An electron and a repulsive charge in a disc with a magnetic field and a Neumann wall: local-energy bounds

In effective atomic units, H = ½(−i∇ + A)² + 1/r acts in the 2D continuum region r < 5, with ∂ψ/∂r = 0 at r = 5. The vector potential A_φ = 0.125r describes a uniform field B = 0.25. States go as e^(imφ). Bound E, the lowest level with m = 1, from both sides. Levels are counted within that sector.

Bounds, including intermediate ones, are rounded outwards (lower ones down, upper ones up). Gaps and shortfalls come from the printed numbers.

Here ½(m/r + A_φ)² = 0.5/r² + 0.125 + 0.0078125r². Since 1/r + 0.125 + 0.0078125r² ≥ 0.5, and the lowest level without it is at least 0.06779, E ≥ 0.5677.

Put r = 5x and write the radial function as r f(x). On 0 < x < 1,
  Hf = [−64x f″ − 192f′ + (640 + 400x + 625x³)f]/(3200x).
The boundary condition is f′(1) = −f(1). If f > 0 inside, E lies between the extremes of the local energy e = Hf/f (Barta). For e to stay finite, f needs f′(0) = (10/3)f(0) (the cusp).

For f = a₀ + a₁x + a₂x² that means 10a₀ − 3a₁ = 0 and a₀ + 2a₁ + 3a₂ = 0, so f = 9 + 30x − 23x². Then e = (34576 − 2720x − 3575x² + 18750x³ − 14375x⁴)/(28800 + 96000x − 73600x²), which is least near x = 0.64 and greatest at x = 0, so 0.563 ≤ E ≤ 1.201.

Degree 3 allows:
  f = 3 + 10x − 5x² − 2x³,
  f′ = 10 − 10x − 6x²,
  f″ = −10 − 12x,
  3200x·Hf = 10160x + 2720x² − 1405x³ + 5450x⁴ − 3125x⁵ − 1250x⁶,
  e = (2032 + 544x − 281x² + 1090x³ − 625x⁴ − 250x⁵)/(1920 + 6400x − 3200x² − 1280x³).
Expand both polynomials in x^j(1 − x)^(5 − j):
j | numerator | denominator | ratio
0 | 2032 | 1920 | 1.058
1 | 10704 | 16000 | 0.669
2 | 22215 | 41600 | 0.534
3 | 23831 | 46720 | 0.510
4 | 13048 | 23040 | 0.566
5 | 2510 | 3840 | 0.654
The denominators are positive, so f has no other zero and e is a weighted mean of the ratios. Rows 3 and 0, rounded outwards, prove 0.510 ≤ E ≤ 1.059.

Degree 4 does better:
  f = 3 + 10x + 5x² − 22x³ + 10x⁴,
  f′ = 10 + 10x − 66x² + 40x³,
  f″ = 10 − 132x + 120x²,
  3200x·Hf = 5040x + 28320x² − 25565x³ + 3850x⁴ + 7125x⁵ − 13750x⁶ + 6250x⁷,
  e = (1008 + 5664x − 5113x² + 770x³ + 1425x⁴ − 2750x⁵ + 1250x⁶)/(1920 + 6400x + 3200x² − 14080x³ + 6400x⁴).
Expand both polynomials in x^j(1 − x)^(6 − j):
j | numerator | denominator | ratio
0 | 1008 | 1920 | 0.525
1 | 11712 | 17920 | 0.654
2 | 38327 | 64000 | 0.599
3 | 57118 | 101120 | 0.565
4 | 44817 | 76160 | 0.588
5 | 16326 | 26880 | 0.607
6 | 2254 | 3840 | 0.587
Rows 0 and 1 prove 0.525 ≤ E ≤ 0.654. Subdivision sharpens that to 0.525 ≤ E ≤ 0.603, with e least at x = 0.

The next level in the sector is Δ ≈ 0.620 higher. Polynomials fitted to flatten e about a numerical solution's energy, checked exactly, give:
degree | lower | upper | gap/Δ | seconds
4 | 0.572 | 0.611 | 0.063 | 0.008
6 | 0.59119 | 0.59217 | 0.0016 | 0.01
8 | 0.591653 | 0.591712 | 9.5e-5 | 0.01
10 | 0.5916818 | 0.5916846 | 4.5e-6 | 0.02
13 | 0.591683169 | 0.591683183 | 2.3e-8 | 0.03

At E ≈ 0.5917 the eigenfunction's series begins 1 + 3.33x + 1.25x² − 4.35x³ − 2.62x⁴, and f/3 begins 1 + 3.33x + 1.67x² − 7.33x³ + 3.33x⁴. The printed f of degree 4 has ⟨r⟩ ≈ 3.938, against 3.936 for the eigenfunction (both uncertified). Its bounds are 0.13 Δ apart, while its mean energy is only 5.9e-6 Δ above E (from unrounded values). The comparison bound falls short of the best upper bound by 0.039 Δ (potential's minimum).

The sector's lowest level of H + gr² is concave in g, with slope ⟨r²⟩. Local-energy bounds put it above 0.607751 at g = 0.001, above 0.575517 at g = −0.001 and below 0.591684 at g = 0. The two chords give 16.06 ≤ ⟨r²⟩ ≤ 16.17.